The order of the low levels of H₅³⁺ (line, R = 2 bohr)

Two electrons move in the continuum around fixed nuclei: H(1), H(2), H(3), H(4) and H(5) lie on a line in that order, with spacing R, where R = 2. In atomic units Ĥ = h₁ + h₂ + 1/r₁₂, with h = −∇²/2 − 1/r_H(1) − 1/r_H(2) − 1/r_H(3) − 1/r_H(4) − 1/r_H(5). Energies omit the nuclear repulsion, 4·1/2 + 3·1/4 + 2·1/6 + 1/8 ≈ 3.208. The point group is D∞h, of whose rotations about the z axis only multiples of 45° are used to sort the states. Levels are numbered 1¹Σg⁺, 2¹Σg⁺, … in each sector. How much of their order can be proved?

Bounds are rounded outwards (lower ones down, upper ones up). Gaps come from the printed numbers.

The states of h below −0.631 are counted by the eigenvalues above 1 of its Birman–Schwinger kernel. Expanding that in 1425 Sturmians, with a bound on the rest, shows that eigenvalue number 24 is at most 0.982, so there are only 23: 5×σg + 4×σu + 3×πu + 2×πg + δg + δu. Gaussian orbitals |i⟩ approximate those, and 2×σg + 2×σu + πu + πg more allow for correlation. Bounds on their residuals prove h ≥ Σ eᵢ|i⟩⟨i| − 0.631(1 − P), where P projects on all 31. These are the main ones used below, with their radius about the centre of charge, their mean inverse distance from each kind of centre (which shows where they sit) and their e:

orbital | √⟨r²⟩ | ⟨1/r_H(1)⟩ | ⟨1/r_H(2)⟩ | ⟨1/r_H(3)⟩ | e
1σg | 1.83 | 0.29 | 0.60 | 0.90 | −2.0699
1σu | 2.71 | 0.39 | 0.68 | 0.45 | −1.8537
2σg | 3.18 | 0.49 | 0.47 | 0.59 | −1.6107
2σu | 3.81 | 0.56 | 0.42 | 0.35 | −1.3293
1πu | 2.7 | 0.25 | 0.38 | 0.47 | −1.2165
3σg | 3.7 | 0.46 | 0.51 | 0.51 | −1.1177
1πg | 3.6 | 0.28 | 0.35 | 0.33 | −1.0251
4σg | 3.5 | 0.22 | 0.32 | 0.40 | −0.9930

Without repulsion a configuration has its bare energy, the sum of its e. A state with an electron outside P is only known to lie above −2.0699 − 0.631 = −2.7009, a ceiling on every bound from these orbitals. Bazley's projection restores part of the repulsion: by Cauchy–Schwarz, 1/r₁₂ is at least the operator that is (Q r₁₂ Q)⁻¹ on a set Q of configurations and 0 elsewhere, so that replacement lowers every level. Here Q holds all 961 products, and the true Ĥ in the same space gives upper bounds (38 s). Each gap is relative to the level's distance below the one-electron ion at −2.070.

level | leading configuration (uncertified) | its bare energy | lower | upper | gap
1¹Σg⁺ | (1σg)² 76% | −2.0699 − 2.0699 = −4.1398 | −3.693 | −3.682 | 0.68%
1³Σu⁺ | 1σg 1σu 95% | −2.0699 − 1.8537 = −3.9236 | −3.635 | −3.631 | 0.26%
1¹Σu⁺ | 1σg 1σu 80% | −2.0699 − 1.8537 = −3.9236 | −3.453 | −3.438 | 1.1%
1³Σg⁺ | 1σg 2σg 95% | −2.0699 − 1.6107 = −3.6806 | −3.374 | −3.369 | 0.38%
2¹Σg⁺ | (1σu)² 45% | −1.8537 − 1.8537 = −3.7074 | −3.355 | −3.334 | 1.7%
3¹Σg⁺ | 1σg 2σg 49% | −2.0699 − 1.6107 = −3.6806 | −3.199 | −3.180 | 1.7%
2³Σu⁺ | 1σu 2σg 87% | −1.8537 − 1.6107 = −3.4644 | −3.197 | −3.191 | 0.54%
3³Σu⁺ | 1σg 2σu 91% | −2.0699 − 1.3293 = −3.3992 | −3.110 | −3.103 | 0.68%
2¹Σu⁺ | 1σg 2σu 43% | −2.0699 − 1.3293 = −3.3992 | −3.091 | −3.068 | 2.3%
3¹Σu⁺ | 1σu 2σg 53% | −1.8537 − 1.6107 = −3.4644 | −2.964 | −2.932 | 3.7%
1³Πu | 1σg 1πu 92% | −2.0699 − 1.2165 = −3.2864 | −2.959 | −2.950 | 1.0%
2³Σg⁺ | 1σu 2σu 70% | −1.8537 − 1.3293 = −3.1830 | −2.931 | −2.921 | 1.2%
4¹Σg⁺ | 1σu 2σu 37% | −1.8537 − 1.3293 = −3.1830 | −2.931 | −2.914 | 2.0%
1¹Πu | 1σg 1πu 84% | −2.0699 − 1.2165 = −3.2864 | −2.922 | −2.905 | 2.0%
1¹Πg | 1σg 1πg 61% | −2.0699 − 1.0251 = −3.0950 | −2.848 | −2.844 | 0.52%
5¹Σg⁺ | (2σg)² 31% | −1.6107 − 1.6107 = −3.2214 | −2.847 | −2.809 | 5.1%
3³Σg⁺ | 1σg 3σg 70% | −2.0699 − 1.1177 = −3.1876 | −2.843 | −2.822 | 2.8%
1³Πg | 1σg 1πg 68% | −2.0699 − 1.0251 = −3.0950 | −2.835 | −2.830 | 0.66%
4³Σg⁺ | 1σg 4σg 91% | −2.0699 − 0.9930 = −3.0629 | −2.786 | −2.774 | 1.7%

The same calculation puts every other level at −2.768 or above, so exactly 8·1 + 2·2 + 7·3 + 2·6 = 45 states lie lower, counting each level's spin and spatial degeneracy. The proved order is 1¹Σg⁺ < 1³Σu⁺ < 1¹Σu⁺ < 1³Σg⁺ < 2¹Σg⁺ < {3¹Σg⁺, 2³Σu⁺} < 3³Σu⁺ < 2¹Σu⁺ < {3¹Σu⁺, 1³Πu} < {2³Σg⁺, 4¹Σg⁺, 1¹Πu} < {1¹Πg, 5¹Σg⁺, 3³Σg⁺, 1³Πg} < 4³Σg⁺, with chains of overlapping enclosures in braces. Within braces, 1¹Πg lies below 3³Σg⁺ and 1³Πg. Repulsion puts 1¹Πg below 3³Σg⁺, although 1σg 1πg starts 0.0926 above 1σg 3σg.

Separate Temple–Lehmann bounds with correlated Gaussians narrow 1¹Σg⁺ to [−3.6842536, −3.6842180], 1³Σu⁺ to [−3.6321388, −3.6321203], 1¹Σu⁺ to [−3.4414179, −3.4413644], 2³Σu⁺ to [−3.19316, −3.19260] and 3³Σu⁺ to [−3.10593, −3.10508].

Where one configuration makes up at least half of both a triplet and a singlet of the same symmetry, the best of these enclosures test Hund's rule. The means are those of the pure configuration in each spin:

configuration | levels | ⟨r₁₂⟩ | ⟨1/r₁₂⟩ | singlet − triplet | lower level
1σg 1σu | 1³Σu⁺, 1¹Σu⁺ | 3.67, 2.23 | 0.317, 0.606 | [0.1907024, 0.1907744] | triplet
1σu 2σg | 2³Σu⁺, 3¹Σu⁺ | 4.61, 2.69 | 0.285, 0.539 | [0.22860, 0.26116] | triplet
1σg 1πu | 1³Πu, 1¹Πu | 3.19, 2.84 | 0.368, 0.457 | [0.028, 0.054] | triplet
1σg 1πg | 1³Πg, 1¹Πg | 3.74, 3.69 | 0.316, 0.347 | [−0.018, −0.009] | singlet